A particle in a polyiamond of 44 triangles

·· ·· ·· ·· ·· ▲A ·· ·· ·· ·· ·· ··
·· ·· ·· ·· ·· ▼B ▲C ·· ▲D ·· ·· ··
·· ·· ▼E ▲F ▼G ▲H ▼I ▲J ▼K ·· ·· ··
▲L ▼M ▲N ▼O ▲P ▼Q ▲R ▼S ▲T ▼U ▲V ··
▼W ▲X ▼Y ▲Z ▼a ▲b ▼c ▲d ▼e ▲f ▼g ▲h
▲i ▼j ▲k ▼l ▲m ▼n ▲o ▼p ▲q ▼r ·· ··

These equilateral triangles of side 1 are joined along their common edges. Bound the lowest eigenvalue λ₁ of the continuum −∇² with hard walls. Then enclose the next levels.

Bounds are rounded outwards (lower ones down, upper ones up), and the tabulated levels μ are rounded down. Gaps and ratios come from the printed bounds.

The area is 11√3, so Faber–Krahn gives λ₁ ≥ 0.9535. Along the three lattice directions, chord lengths ℓ are at most (6, 5, 5) in S; (6, 5, 4) in P, Q, R, a, b and c; (5, 5, 4) in I, J and n. Each chord costs at least π²/ℓ², |∇ψ|² is 2/3 of the three squared derivatives' sum, and no triangle, listed or not, has a smaller Σ1/ℓ² than the first, so λ₁ ≥ (2π²/3)(1/36 + 1/25 + 1/25) ≥ 0.7091.

Crouzeix–Raviart functions are linear on each triangle and match only at edge midpoints. Their lowest level μ obeys μu = 16u − 4s, where s sums u over the other edges of an edge's two triangles. By Collatz–Wielandt, the largest s/u for any positive u on the 54 inner edges bounds μ from below:

edge | u | s | s/u ≤
AB | 3 | 9 | 3.000
BC | 9 | 3 + 30 = 33 | 3.667
CI | 30 | 9 + 54 + 48 = 111 | 3.700
DK | 9 | 32 | 3.556
EF | 24 | 34 + 54 = 88 | 3.667
FG | 34 | 24 + 54 + 45 = 123 | 3.618
FO | 54 | 24 + 34 + 61 + 81 = 200 | 3.704
GH | 45 | 34 + 54 + 77 = 165 | 3.667
HI | 54 | 30 + 45 + 77 + 48 = 200 | 3.704
HQ | 77 | 45 + 54 + 93 + 94 = 286 | 3.715
IJ | 48 | 30 + 54 + 32 + 62 = 178 | 3.709
JK | 32 | 9 + 48 + 62 = 119 | 3.719
JS | 62 | 48 + 32 + 85 + 65 = 230 | 3.710
LM | 13 | 10 + 35 = 45 | 3.462
LW | 10 | 13 + 23 = 36 | 3.600
MN | 35 | 13 + 61 + 56 = 130 | 3.715
NO | 61 | 54 + 35 + 56 + 81 = 226 | 3.705
NY | 56 | 35 + 61 + 47 + 65 = 208 | 3.715
OP | 81 | 54 + 61 + 93 + 93 = 301 | 3.717
PQ | 93 | 77 + 81 + 93 + 94 = 345 | 3.710
Pa | 93 | 81 + 93 + 82 + 90 = 346 | 3.721
QR | 94 | 77 + 93 + 85 + 95 = 350 | 3.724
RS | 85 | 62 + 94 + 95 + 65 = 316 | 3.718
Rc | 95 | 94 + 85 + 91 + 83 = 353 | 3.716
ST | 65 | 62 + 85 + 37 + 58 = 242 | 3.724
TU | 37 | 65 + 58 + 14 = 137 | 3.703
Te | 58 | 65 + 37 + 66 + 47 = 215 | 3.707
UV | 14 | 37 + 14 = 51 | 3.643
Vg | 14 | 14 + 26 + 11 = 51 | 3.643
WX | 23 | 10 + 47 + 28 = 85 | 3.696
XY | 47 | 56 + 23 + 28 + 65 = 172 | 3.660
Xj | 28 | 23 + 47 + 13 + 20 = 103 | 3.679
YZ | 65 | 56 + 47 + 82 + 57 = 242 | 3.724
Za | 82 | 93 + 65 + 57 + 90 = 305 | 3.720
Zl | 57 | 65 + 82 + 30 + 34 = 211 | 3.702
ab | 90 | 93 + 82 + 91 + 69 = 335 | 3.723
bc | 91 | 95 + 90 + 69 + 83 = 337 | 3.704
bn | 69 | 90 + 91 + 38 + 38 = 257 | 3.725
cd | 83 | 95 + 91 + 66 + 57 = 309 | 3.723
de | 66 | 58 + 83 + 57 + 47 = 245 | 3.713
dp | 57 | 83 + 66 + 34 + 29 = 212 | 3.720
ef | 47 | 58 + 66 + 26 + 24 = 174 | 3.703
fg | 26 | 14 + 47 + 24 + 11 = 96 | 3.693
fr | 24 | 47 + 26 + 15 = 88 | 3.667
gh | 11 | 14 + 26 = 40 | 3.637
ij | 13 | 28 + 20 = 48 | 3.693
jk | 20 | 28 + 13 + 30 = 71 | 3.550
kl | 30 | 57 + 20 + 34 = 111 | 3.700
lm | 34 | 57 + 30 + 38 = 125 | 3.677
mn | 38 | 69 + 34 + 38 = 141 | 3.711
no | 38 | 69 + 38 + 34 = 141 | 3.711
op | 34 | 57 + 38 + 29 = 124 | 3.648
pq | 29 | 57 + 34 + 15 = 106 | 3.656
qr | 15 | 24 + 29 = 53 | 3.534

So μ ≥ 16 − 4×257/69 = 76/69, from bn. Liu's bound 1/λ₁ ≤ 1/μ + (0.1893h)² allows for what such functions miss on triangles of side h. With h = 1 it gives λ₁ ≥ 1.059. From above, take a continuous piecewise linear ψ with these values on the lattice with h = 1/2, where dots lie on the wall:

                         ·
                       ·   ·
                     ·   0   ·       ·
                       ·   0   ·   ·   ·
         ·   ·   ·   ·   ·   2   ·   0   ·
           ·   2   5   6   6   5   2   ·
     ·   ·   ·   7  10  11  11   7   ·   ·   ·
   ·   2   4   8  13  15  15  13   8   4   2   ·
 ·   2   5   9  13  16  17  16  13   9   5   2   ·
   ·   3   7  11  14  16  16  14  11   7   4   1   ·
     ·   4   7  10  12  13  12  10   7   4   ·   ·   ·
   ·   1   3   5   6   7   7   6   5   3   ·
 ·   ·   ·   ·   ·   ·   ·   ·   ·   ·   ·

With Σψ² = 5185 and Σψψ′ = 14250 over neighbouring pairs, λ₁ ≤ 32(15555 − 14250)/(15555 + 14250) ≤ 1.402. On finer meshes, the same two methods give:

h | edges | μ | lower | upper | gap/upper | time
1/2 | 240 | 1.249 | 1.235 | 1.391 | 11% | 20 ms
1/4 | 1008 | 1.285 | 1.281 | 1.340 | 4.4% | 30 ms
1/8 | 4128 | 1.300 | 1.299 | 1.322 | 1.7% | 0.1 s
1/16 | 16704 | 1.3060 | 1.3057 | 1.3151 | 0.71% | 2.4 s (also bounding λ₂ to λ₉)

The finest mesh also proves λ₂ ≥ ρ = 2.6. For a normalized trial state u of energy Λ < ρ and a field σ with div σ = −Λu, let η² = ∫|σ − ∇u|². Lehmann–Goerisch gives 1/λ₁ ≤ 1/Λ + ρη²/(Λ²(ρ − Λ)).

degree | triangles | η² | lower | upper Λ | gap/upper | time
2 | 176 | 0.0172 | 1.288 | 1.323 | 2.6% | 30 ms
4 | 176 | 0.0046 | 1.3040 | 1.3133 | 0.71% | 50 ms
2 | 312, graded | 0.00225 | 1.3078 | 1.3124 | 0.35% | 40 ms
4 | 448, graded | 2.1×10⁻⁵ | 1.310376 | 1.3104193 | 0.0033% | 0.1 s

With λ₆ ≥ 6.58 and five trial states of degree 4, the matrix form of the same bound gives:

level | Liu, h = 1/16 | lower | upper | upper over λ₁'s
2 | 2.604 | 2.61169 | 2.61181 | 1.99
3 | 3.620 | 3.63217 | 3.63239 | 2.77
4 | 4.499 | 4.51177 | 4.51203 | 3.44
5 | 5.612 | 5.6394 | 5.6411 | 4.30